TM gap above band 1 of a rectangular photonic crystal of round rods, with plane group p2mm

Light in the plane of an infinite crystal obeys −∇²E = (2πν)² εE, for the field perpendicular to the plane, where ν is 1 over the vacuum wavelength. The cell is spanned by perpendicular vectors of lengths 1 and 1.5. With centres in fractional coordinates, ε = 12 in a disc of radius 0.28 centred at (0, 1/2); and ε = 1 elsewhere. Bound max ν₁(k) and min ν₂(k) over the Brillouin zone.

Bounds, including that on |k|, are rounded outwards (lower ones down, upper ones up). So are the percentages that bound gap/midgap, which come from the printed bounds on ν.

Wave vectors are listed in the reciprocal basis, so exp(2πi G·r) is periodic for integers G = (h, j), and |G|² = h² + (4/9)j². The discs fill f = π×0.28²/1.5 ≈ 0.1642 of the cell. So ε has mean 2.806 and Fourier coefficients 11 × f F S, where F = 2J₁(x)/x at x = 2π|G| × radius, and S is the mean of exp(−2πi G·r) over the centres. These are the first few, with each entry calculated from unrounded values:

G | G² | x | F | S | coefficient
(0, 1) | 4/9 | 1.17 | 0.838 | −1 | −1.513
(1, 0) | 1 | 1.76 | 0.660 | 1 | 1.192
(1, 1) | 13/9 | 2.11 | 0.536 | −1 | −0.968
(0, 2) | 16/9 | 2.35 | 0.453 | 1 | 0.818
(1, 2) | 25/9 | 2.93 | 0.248 | 1 | 0.448
(2, 0) | 4 | 3.52 | 0.074 | 1 | 0.133
(0, 3) | 4 | 3.52 | 0.074 | −1 | −0.133

Write [g] for a function's matrix in the kept plane waves. Ritz's method, with [ε], gives upper bounds. By Cauchy–Schwarz, multiplication by a positive g is at least the operator that is [1/g]⁻¹ on those waves and 0 on the rest. Apply that to g = c − ε, with a constant c > 12. The omitted waves then decouple and see ε = c. So replacing [ε] by c − [1/g]⁻¹ gives lower bounds, so long as each omitted wave has |k + G|² ≥ cν².

For example, at k = (0, 1/2) keep the two waves with |k + G|² = 1/9, the next having 1. The better standing wave puts 0.1642 + 0.1375 of its square in the discs, so ν₁² ≤ (1/9)/(0.3017×12 + 0.6983×1), or ν₁ ≤ 0.161. For ν = 0.148, c ≈ 45.65, and the replacement's larger eigenvalue is c − 1/(0.3017×0.029718 + 0.6983×0.022396) ≈ 5.008, at most |k|²/ν² ≈ 5.073. So ν₁ ≥ 0.148 there.

Symmetry and time reversal leave 1/4 of the zone, a quadrilateral with corners Γ = (0, 0), Y = (0, 1/2), X = (1/2, 0) and S = (1/2, 1/2). There |k| ≤ 0.601, so c = (least omitted |G| − 0.601)²/0.41², rounded down, serves up to ν = 0.41. Where a coarse search puts the edges:

waves | next G² | c | ν₁ at S | ν₂ at Y | time
15 | 4 | 11.6 | ≤ 0.223, no lower bound | ≤ 0.281, no lower bound | 4 ms
47 | 97/9 | 42.7 | [0.2190, 0.2212] | [0.2743, 0.2775] | 12 ms
133 | 256/9 | 133 | [0.22065, 0.22099] | [0.27671, 0.27725] | 51 ms
349 | 676/9 | 387 | [0.220896, 0.220963] | [0.27709, 0.27720] | 0.4 s

With 349 waves, the symmetry points and corners have:

k | vacuum ν² | ν₁ | ν₂
Γ | 0, 4/9 (×2) | [0.000, 0.001] | [0.380, 0.381]
Y | 1/9 (×2) | [0.152, 0.153] | [0.277, 0.278]
X | 1/4 (×2) | [0.211, 0.212] | [0.335, 0.336]
S | 13/36 (×4) | [0.220, 0.221] | [0.350, 0.352]

The quadratic form is convex in k. So on a triangle, the top Ritz value in the centre's lowest state is greatest at a corner, and bounds ν₁ from above. Five triangles give ν₁ ≤ 0.2596:

corners | its ν there
Γ, Y, (1/4, 1/4) | 0.0368, 0.1840, 0.1673
Γ, (1/4, 0), (1/4, 1/4) | 0.0273, 0.1419, 0.1694
(1/4, 0), X, (1/4, 1/4) | 0.1464, 0.2426, 0.1637
(1/4, 1/4), Y, S | 0.1737, 0.1616, 0.2596
(1/4, 1/4), X, S | 0.1869, 0.2248, 0.2437

For ν₂, take the lower-bound form, replace it by its tangent in k at the centre, and add a large penalty, of rank one, on its own lowest state there. The least eigenvalue is then at most ν₂², and concave in k, so it's least at a corner. Five triangles give ν₂ ≥ 0.2371:

corners | its ν there
Γ, (0, 1/4), (1/4, 1/4) | 0.3751, 0.3167, 0.3365
Γ, X, S | 0.2512, 0.3014, 0.3059
(0, 1/4), Y, (1/4, 1/4) | 0.3148, 0.2444, 0.3376
(1/4, 1/4), Y, (1/4, 1/2) | 0.3405, 0.2371, 0.3196
(1/4, 1/4), (1/4, 1/2), S | 0.3343, 0.3216, 0.3288

Now bisect the worst cell repeatedly, each half keeping its parent's bound if that is better.

triangles | max ν₁ ≤ | min ν₂ ≥ | gap/midgap ≥ | time
2 + 2 | 0.2949 | 0.2193 | not proved | 0.2 s
5 + 5 | 0.2596 | 0.2371 | not proved | 0.6 s
20 + 20 | 0.2246 | 0.2767 | 20.7% | 2.5 s
80 + 80 | 0.2210 | 0.2770 | 22.4% | 11 s

So 0.2210 < ν < 0.2770 has no TM mode. Conversely ν₁ ≥ 0.220896 at S and ν₂ ≤ 0.2772 at Y, which encloses both edges and limits the ratio to 22.7%. Before rounding, the cutoff's uncertainty in those two levels makes up nearly all of the enclosures' combined width. Those two Ritz states hold 96% and 44% of their electric energy where ε = 12.

TE modes fill this gap: band 1 runs from 0 at Γ to above 0.364 at S.

With 147 waves and other sizes:

radius | max ν₁ | min ν₂
0.235 | [0.241, 0.242] | [0.301, 0.303]
0.265 | [0.226, 0.228] | [0.285, 0.287]
0.295 | [0.215, 0.216] | [0.267, 0.269]
0.325 | [0.205, 0.207] | [0.249, 0.250]

Raising ε anywhere lowers every frequency, so 0.242 < ν < 0.249 stays free of TM modes even if each radius errs independently by up to 0.045.